The Hartree–Fock weight in bromochlorofluoromethane, from energy moments

Bromochlorofluoromethane, CHBrClF, has the SMILES FC(Cl)Br, whose order numbers its heavy atoms. The conformer taken has these (x, y, z) in Å: F1 (0.50, −1.29, 0.23), C2 (−0.09, −0.10, 0.06), Cl3 (0.40, 1.01, 1.32), Br4 (0.38, 0.60, −1.68), H on C2 (−1.18, −0.22, 0.08). Ĥ is the Coulomb Hamiltonian of 8 electrons (60 more are frozen) in 7 orbitals: 31a² 32a² 33a² 34a² of Hartree–Fock (RHF) in cc-pVDZ, and the span of their 3 most occupied MP2 natural virtuals. Its rounded integrals define a finite-basis problem, not the continuum one. Energies are in mEh, with totals counted from E(RHF) = −3169.759 Eh. The Fock levels are 31a −493 (86% on Cl3), 32a −467 (63% on Cl3), 33a −436 (94% on Br4), 34a −426 (83% on Br4), 35a 331, 36a 748 and 37a 752. Percentages are uncertified weights of orbitals on atoms and, below, of vectors in excitations i → a of the RHF determinant (only the largest are listed).

ψ is the lowest of 490 ¹A states (in C₁), with energy E₀. Bound w = |⟨Φ|ψ⟩|², for the RHF determinant Φ, from its Lanczos coefficients a_k (diagonal) and b_k, which encode its energy moments, and a sharp floor under the second level. Bounds are rounded outwards. Widths are taken from the printed bounds; other table entries, intermediate steps and diagnostics use unrounded values.

As exceptions, (V/D)², the share of the variance and the share of the slack come from the printed numbers.

The second ¹A level (85% 34a → 35a), rounded down, is β = 425. A verified Cholesky factorization of Ĥ − β plus a rank-one term proves that only ψ lies below it (this step needs the whole matrix, and is not timed below). So w is Φ's whole weight below 425. These are the heaviest excitations in ψ, each with the norm V and mean energy D of its part of ĤΦ, and the first-order weight (V/D)² (all uncertified):
excitation | coupling V | energy D | (V/D)² | weight in ψ
33a 34a → 36a 37a | 129 | 1872 | 0.0047 | 0.0037
33a 34a → 35a 37a | 57 | 1267 | 0.0020 | 0.0017
33a² → 37a² | 72 | 1698 | 0.0018 | 0.0015
33a² → 36a² | 72 | 1690 | 0.0018 | 0.0015
34a² → 36a² | 64 | 1732 | 0.0014 | 0.0012

Their V² make up 64% of the variance, b₁² = 231.04². With a₁ = 0, Cantelli's inequality gives w ≥ 425²/(425² + 231.04²) ≈ 0.771. Next, a₂ = 1832.13, so the Ritz values are 916.065 ∓ √(916.065² + 231.04²) = −28.69 and 1860.82. As E₀ is below the first, averaging (Ĥ − 1860.82)² in Φ gives w ≤ (231.04² + 1860.82²)/1889.51² ≈ 0.985 (Gauss). For the other side, the pivots of the Lanczos matrix minus β start from d₁ = −425, with d₂ = 1832.13 − 425 + 231.04²/425 = 1532.7. Closing the chain with a* = β + b₂²/d₂ = 425 + 343.92²/1532.7 = 502.2 makes β an eigenvalue, with the levels −32.5, 425 and 1941.8 (Gauss–Radau) and the lowest eigenvector (1, −0.1406, 0.0904). No spectrum with these moments has less weight below β (Chebyshev–Markov–Stieltjes), so w ≥ 1/(1 + 0.1406² + 0.0904²) ≈ 0.972.

Repeating this for 6 steps (1 ms to find a_k and b_k), the lowest levels also enclose E₀ (Lehmann, Ritz). The last column uses the uncertified w = 0.98285:
k | a_k | b_k | d_k | a* | E₀ ≥ | E₀ ≤ | w ≥ | w ≤ | width/(1 − w)
1 | 0 | 231 | −425 | 299 | −125.7 | 0 | 0.771 | 1 | 13
2 | 1832 | 344 | 1533 | 502 | −32.5 | −28.6 | 0.972 | 0.985 | 0.76
3 | 2098 | 1046 | 1596 | 1111 | −30.31 | −29.55 | 0.9804 | 0.9835 | 0.18
4 | 2610 | 464 | 1499 | 569 | −29.820 | −29.774 | 0.98267 | 0.98292 | 0.015
5 | 2344 | 1593 | 1776 | 1855 | −29.799 | −29.783 | 0.982792 | 0.982880 | 0.0051
6 | 3743 | 960 | 1888 | 913 | −29.7905 | −29.7880 | 0.982842 | 0.982860 | 0.0010

At k = 3, 79% of the slack is in the lower bound, whose spectrum puts 0.0044 at 425. The true second level has 9.4×10⁻⁹, and the heaviest excited levels have 0.0012 at 949 (49% 33a² → 35a²), 0.0032 at 1277 (42% 33a 34a → 35a 37a) and 0.0098 at 1949 (70% 33a 34a → 36a 37a), uncertified. Lowering β to 198 or 61 would leave w ≥ 0.9738 or 0.934. Knowing E₀ = −29.79 would give Eckart's w ≥ 425/454.79 ≈ 0.934, and Gordon's w ≤ 1/(1 + (29.79/231.04)²) ≈ 0.984, and then [0.9812, 0.9830] at k = 2, [0.98251, 0.98287] at k = 3 and [0.982836, 0.982858] at k = 4.

Varying C2–Br4 (moving its two sides rigidly), with new orbitals each time:
C2–Br4 | b₁ | a₂ | b₂ | β | w ≥ (Cantelli) | w at k = 2 | w later | heaviest excitation
1.93 Å | 231 | 1832 | 344 | 425 | 0.771 | [0.972, 0.985] | [0.9804, 0.9835] at k = 3 | 0.37% 33a 34a → 36a 37a
2.30 Å | 237 | 1732 | 526 | 202 | 0.420 | [0.889, 0.983] | [0.9669, 0.9717] at k = 4 | 1.3% 32a² → 35a²
2.60 Å | 243 | 1627 | 668 | 91 | 0.123 | [0.608, 0.980] | [0.9360, 0.9383] at k = 7 | 4.2% 32a² → 35a²
3.10 Å | 246 | 1554 | 764 | −15 | none | [0.025, 0.977] | [0.8282, 0.8317] at k = 10 | 13% 34a² → 35a²

So w falls at each step from 1.93 Å to 3.10 Å.